Handy–Bessis bounds for a symmetric top in the potential 12 cos θ + 12 cos⁴θ + 50 cos⁶θ, with M = 2 and K = 2

A symmetric top, whose axis is at an angle θ to a field, has H = J² + V with V = 12 cos θ + 12 cos⁴θ + 50 cos⁶θ. Energies are in units of the rotational constant B, and leave out the constant (A − B)K². The angular momentum is M = 2 about the field and K = 2 about the axis, and J is not truncated. Bound the lowest level of this sector, E₀.

Bounds, including derived ones, are rounded outwards (lower ones down, upper ones up). Widths and widening factors come from the printed numbers.

Let z = cos θ, with a prime for d/dz. The lowest state has no node, so μₜ = ∫zᵗ Gψ dz, with G = (1 + z)², are the moments of a positive measure. For a test function Gh, (H − E)Gh = GR with
  R = (z² − 1)h″ + (6z − 4)h′ + (50z⁶ + 12z⁴ + 12z + 6 − E)h.
At E = E₀, ∫GRψ dz = 0. Taking h = zᵗ gives
  50μₜ₊₆ + 12μₜ₊₄ + 12μₜ₊₁ + [(t + 2)(t + 3) − E]μₜ − 4tμₜ₋₁ − t(t − 1)μₜ₋₂ = 0
With μ₀ = 1, in terms of E, μ₁, μ₂, μ₃, μ₄ and μ₅,
  μ₆ = −0.12 + 0.02E − 0.24μ₁ − 0.24μ₄
  μ₇ = 0.08 − 0.24μ₁ + 0.02Eμ₁ − 0.24μ₂ − 0.24μ₅
  μ₈ = (86 − 6E + 272μ₁ − 500μ₂ + 25Eμ₂ − 300μ₃ + 72μ₄)/1250
  μ₉ = (−24 + 222μ₁ − 6Eμ₁ + 372μ₂ − 750μ₃ + 25Eμ₃ − 300μ₄ + 72μ₅)/1250

Their Hankel matrix must be positive, also when weighted by 1 − z². For instance,
  μ₄μ₆ − μ₅² = −0.12μ₄ + 0.02Eμ₄ − 0.24μ₁μ₄ − 0.24μ₄² − μ₅² ≥ 0
Where that fails, some h has R > 0, which the integral above forbids at E₀. At E = 10,
  h = z² − 1.8z + 0.9
  h′ = 2z − 1.8
  h″ = 2
  R = 50z⁸ − 90z⁷ + 57z⁶ − 21.6z⁵ + 10.8z⁴ + 12z³ − 11.6z² − 0.8z + 1.6
R is positive for −1 < z < 1, with minimum 0.17 at z ≈ 0.531. As h > 0 too, the local energy E + R/h exceeds E, and E₀ > 10 (Barta).
At E = 11.4,
  h = −z⁶ + 3z⁵ − 2z⁴ − 1.6z³ + 5.6z² − 7.1z + 3.167
  h′ = −6z⁵ + 15z⁴ − 8z³ − 4.8z² + 11.2z − 7.1
  h″ = −30z⁴ + 60z³ − 24z² − 9.6z + 11.2
  R = −50z¹² + 150z¹¹ − 112z¹⁰ − 44z⁹ + 256z⁸ − 386.2z⁷ + 200.95z⁶ + 48.6z⁵ − 72.396z⁴ + 9.44z³ + 6.16z² − 1.456z + 0.0982
R is positive for −1 < z < 1, with minimum 0.015 at z ≈ 0.120. Also h > 0, so E₀ > 11.4.
At E = 14,
  h = z⁴ − 4z³ + 1.6z² + 5z − 3.55
  h′ = 4z³ − 12z² + 3.2z + 5
  h″ = 12z² − 24z + 3.2
  R = 50z¹⁰ − 200z⁹ + 92z⁸ + 202z⁷ − 158.3z⁶ + 72z⁵ − 62.6z⁴ − 60.8z³ + 105.6z² − 41.4z + 5.2
R is positive for −1 < z < 1, with minimum 0.24 at z ≈ 0.292. Here h changes sign at z ≈ 0.914. Kept only where h < 0, so that hR < 0, the test function is a trial state of energy below E, so E₀ < 14.
At E = 11.75,
  h = z⁶ − 2z⁵ + 1.2z⁴ + 0.3z³ − 1.8z² + 2.47z − 1.108
  h′ = 6z⁵ − 10z⁴ + 4.8z³ + 0.9z² − 3.6z + 2.47
  h″ = 30z⁴ − 40z³ + 14.4z² + 1.8z − 3.6
  R = 50z¹² − 100z¹¹ + 72z¹⁰ − 9z⁹ − 75.6z⁸ + 139.1z⁷ − 40.75z⁶ − 68.46z⁵ + 36.604z⁴ + 4.675z³ − 3.21z² − 0.0785z + 0.091
R is positive for −1 < z < 1, with minimum 0.015 at z ≈ −0.214. Here h changes sign at z ≈ 0.869, so E₀ < 11.75.
The table has the best bounds found as more moments are used, each with an exactly checked h. Diagonalization guides the search for E. The interval's width is relative to the first excitation energy in this sector, E₁ − E₀ ≈ 9.79.

moments up to | matrix size | E₀ | width | seconds
z⁶ | 4 | [1.4, 80.5] | 8.1 | 0.04
z⁸ | 5 | [10.2, 27.1] | 1.7 | 0.05
z¹⁰ | 6 | [11.15, 13.2] | 0.21 | 0.06
z¹² | 7 | [11.46, 11.70] | 0.025 | 0.06
z¹⁴ | 8 | [11.49, 11.578] | 0.0090 | 0.07
z¹⁶ | 9 | [11.552, 11.5669] | 0.0015 | 0.08
z²⁰ | 11 | [11.56182, 11.56225] | 4.4×10⁻⁵ | 0.1
z²⁴ | 13 | [11.5619465, 11.5619538] | 7.5×10⁻⁷ | 0.2
z²⁸ | 15 | [11.56195154, 11.56195161] | 7.2×10⁻⁹ | 0.3

With moments up to z¹²: leaving out the matrix weighted by 1 − z² widens the interval to [11.28, 11.70], by a factor of 1.8.

Let E* be the lowest level for M = 3. With test functions (1 − z)^(1/2) (1 + z)^(5/2) h,
  R = (z² − 1)h″ + (8z − 4)h′ + (50z⁶ + 12z⁴ + 12z + 12 − E)h
  50μₜ₊₆ + 12μₜ₊₄ + 12μₜ₊₁ + [(t + 3)(t + 4) − E]μₜ − 4tμₜ₋₁ − t(t − 1)μₜ₋₂ = 0
  μ₆ = −0.24 + 0.02E − 0.24μ₁ − 0.24μ₄
  μ₇ = 0.08 − 0.4μ₁ + 0.02Eμ₁ − 0.24μ₂ − 0.24μ₅
  μ₈ = (122 − 6E + 272μ₁ − 750μ₂ + 25Eμ₂ − 300μ₃ + 72μ₄)/1250
At E = 16.6,
  h = z⁴ − 10z³ + 34z² − 57.7z + 33.7
  h′ = 4z³ − 30z² + 68z − 57.7
  h″ = 12z² − 60z + 68
  R = 50z¹⁰ − 500z⁹ + 1712z⁸ − 3005z⁷ + 2093z⁶ − 680.4z⁵ + 323.8z⁴ + 138z³ − 128.8z² − 3.78z + 7.78
R is positive for −1 < z < 1, with minimum 0.12 at z ≈ 0.360. Also h > 0, so E* > 16.6.
At E = 17.16,
  h = z⁶ − 3z⁵ + 2.5z⁴ − 2.4z² + 4.54z − 2.63
  h′ = 6z⁵ − 15z⁴ + 10z³ − 4.8z + 4.54
  h″ = 30z⁴ − 60z³ + 30z² − 4.8
  R = 50z¹² − 150z¹¹ + 137z¹⁰ − 36z⁹ − 90z⁸ + 239z⁷ − 123.46z⁶ − 104.04z⁵ + 95.54z⁴ − 8.8z³ − 6.336z² + 0.5336z + 0.2108
R is positive for −1 < z < 1, with minimum 0.026 at z ≈ 0.708. Here h changes sign at z ≈ 0.987, so E* < 17.16.
Moments up to z²⁸ put E* in [17.02678678, 17.02678681], and E* − E₀ in [5.46483517, 5.46483527].